Stability against breakup of charges (−1, +2, +2, −1, −1) of masses (2, 1, 1, 1, 1) in a plane

Five point charges move in a continuous plane, with H = Σ pᵢ²/2mᵢ + Σᵢ<ⱼ qᵢqⱼ/rᵢⱼ and ħ = 1. Particles 1 to 5 have charges −1, +2, +2, −1, −1 and masses 2, 1, 1, 1, 1. E is the bottom of the spectrum, at zero total momentum, with identical particles symmetric in space. Labels such as 12 name groups of particles. Is there a bound state, and by how much?

All bounds are rounded outwards (lower ones down, upper ones up), with T and the required −V rounded up. Percentages come from the printed numbers and, except the first trial function's, are rounded down.

By the HVZ theorem the continuum starts at the lowest breakup into two fragments. A trial energy proves binding only against lower bounds on those. A fragment with no attraction counts as 0, and a pair with attraction −g/r and ν = 1/mᵢ + 1/mⱼ has −2g²/ν. Triples are bounded below by a verified local energy (Barta) or by their pairs, and quadruples by a splitting into triples. Upper bounds come from Gaussians or from their own breakups. Rounded outwards:
12, 13: g = 2, ν = 1.5, energy [−5.3334, −5.3333]
24, 25, 34, 35: g = 2, ν = 2, energy −4
123: [−5.3460, −5.3333], not shown to be below its pair 12
124, 125, 134, 135: [−7.2127, −7.1806], at least 34% below its pair 12
234, 235: [−4.0088, −4.0000], not shown to be below its pair 24
245, 345: [−6.0567, −6.0335], at least 50% below its pair 24
1234, 1235: [−11.1408, −9.3333]
1245, 1345: [−8.0589, −7.5157]
2345: [−9.1792, −8.0000]

The breakups, up to symmetry, are:
fragments | their charges | energy
245 + 13 | 0, +1 | [−11.3901, −11.3668]
124 + 35 | 0, +1 | [−11.2127, −11.1806]
1234 + 5 | +2, −1 | [−11.1408, −9.3333]
2345 + 1 | +2, −1 | [−9.1792, −8.0000]
1245 + 3 | −1, +2 | [−8.0589, −7.5157]
123 + 45 | +3, −2 | [−5.3460, −5.3333]
234 + 15 | +3, −2 | [−4.0088, −4.0000]
145 + 23 | −3, +4 | 0
The lowest is 245 + 13.

A first trial function is exp(−Σ aᵢⱼrᵢⱼ²), with a₁₂ = a₁₃ = 0.80, a₂₄ = a₂₅ = a₃₄ = a₃₅ = 0.54 and the rest zero. Its kinetic energy is Σaν ≈ (2 × 0.80 × 1.5 + 4 × 0.54 × 2) ≈ 6.72. Each ⟨1/r⟩ is √(2π/Ω), where Ω is the pair's resistance in a network of conductances aᵢⱼ: Ω₁₂ = Ω₁₃ = 0.8910, Ω₁₄ = Ω₁₅ = 1.551, Ω₂₃ = 1.064, Ω₂₄ = Ω₂₅ = Ω₃₄ = Ω₃₅ = 1.192, Ω₄₅ = 1.852. The potential energy is −4 × 2.656 + 2 × 2.013 + 4 × 2.430 − 8 × 2.296 + 1.842 ≈ −13.40. The total, about −6.68, is 41% short of −11.3901.

Sums of such Gaussians, symmetrized and with every aᵢⱼ locally optimized as a random search adds terms, under a growing cap on their widths, give in ball arithmetic the upper bounds U. Margins are relative, and rounded down.
Gaussians | U | margin below −11.3901 | below −11.3668 (no proof) | seconds
1 | −9.37 | −17.8% | −17.6% | 0.03
4 | −11.98 | 5.17% | 5.39% | 0.2
12 | −12.79 | 12.2% | 12.5% | 0.8
35 | −13.0111 | 14.2% | 14.4% | 2.4
100 | −13.0536 | 14.6% | 14.8% | 6.9
300 | −13.0597 | 14.6% | 14.8% | 34

U first passes −11.3901 with four Gaussians. The system is bound, by at least 1.66. A separate splitting of H into triples gives E ≥ −17.677, so the binding energy is at most 6.32.

In the last trial state (⟨1/r⟩ is rounded so as to raise the energy, and ⟨r⟩ is uncertified):
pairs | qᵢqⱼ | ⟨1/r⟩ | ⟨r⟩ | ⟨r⟩ of the pair alone
12, 13 | −2 | 3.8125 | 0.554 | 0.375
14, 15 | +1 | 2.3138 | 0.694 | –
23 | +4 | 1.7932 | 0.791 | –
24, 25, 34, 35 | −2 | 3.0935 | 0.640 | 0.500
45 | +1 | 2.0788 | 0.768 | –
Its potential energy is thus V ≤ −26.118, and its kinetic energy is found to be T ≤ 3.6901/m₁ + 3.5013/m₂ + 3.5013/m₃ + 2.1062/m₄ + 2.1062/m₅. For other masses the same state, best dilated, gives E ≤ −V²/(4T). That proves binding if it's below each breakup whose fragments don't have opposite charges, since a 1/r tail binds any that do. For a fragment of three or more, lighter particles keep the lower bound, and ones f times as heavy at worst multiply it by f. For example:
change | T | E ≤ | those breakups ≥ | verdict
m₁ × 0.8 | 13.522 | −12.611 | −11.213 (124 + 35) | bound
m₁ × 1.25 | 12.692 | −13.436 | −13.016 (124 + 35) | bound
m₂ × 0.8 | 13.936 | −12.237 | −11.391 (13 + 245) | bound
m₂ × 1.25 | 12.360 | −13.797 | −13.016 (124 + 35) | bound
m₄ × 0.8 | 13.587 | −12.551 | −11.391 (12 + 345) | bound
m₄ × 1.25 | 12.639 | −13.492 | −13.016 (124 + 35) | bound
m₂ and m₃ × 0.8 | 14.811 | −11.514 | −10.769 (124 + 35) | bound
m₂ and m₃ × 1.25 | 11.660 | −14.625 | −13.725 (12 + 345) | bound
m₄ and m₅ × 0.8 | 14.114 | −12.082 | −11.391 (12 + 345) | bound
m₄ and m₅ × 1.25 | 12.218 | −13.957 | −13.461 (124 + 35) | bound
At the original masses it's enough that −V ≥ 24.394 > √(4 × 13.061 × 11.3901). The repulsions add up to at most 13.88 and can only raise thresholds, so they could all be 12% stronger.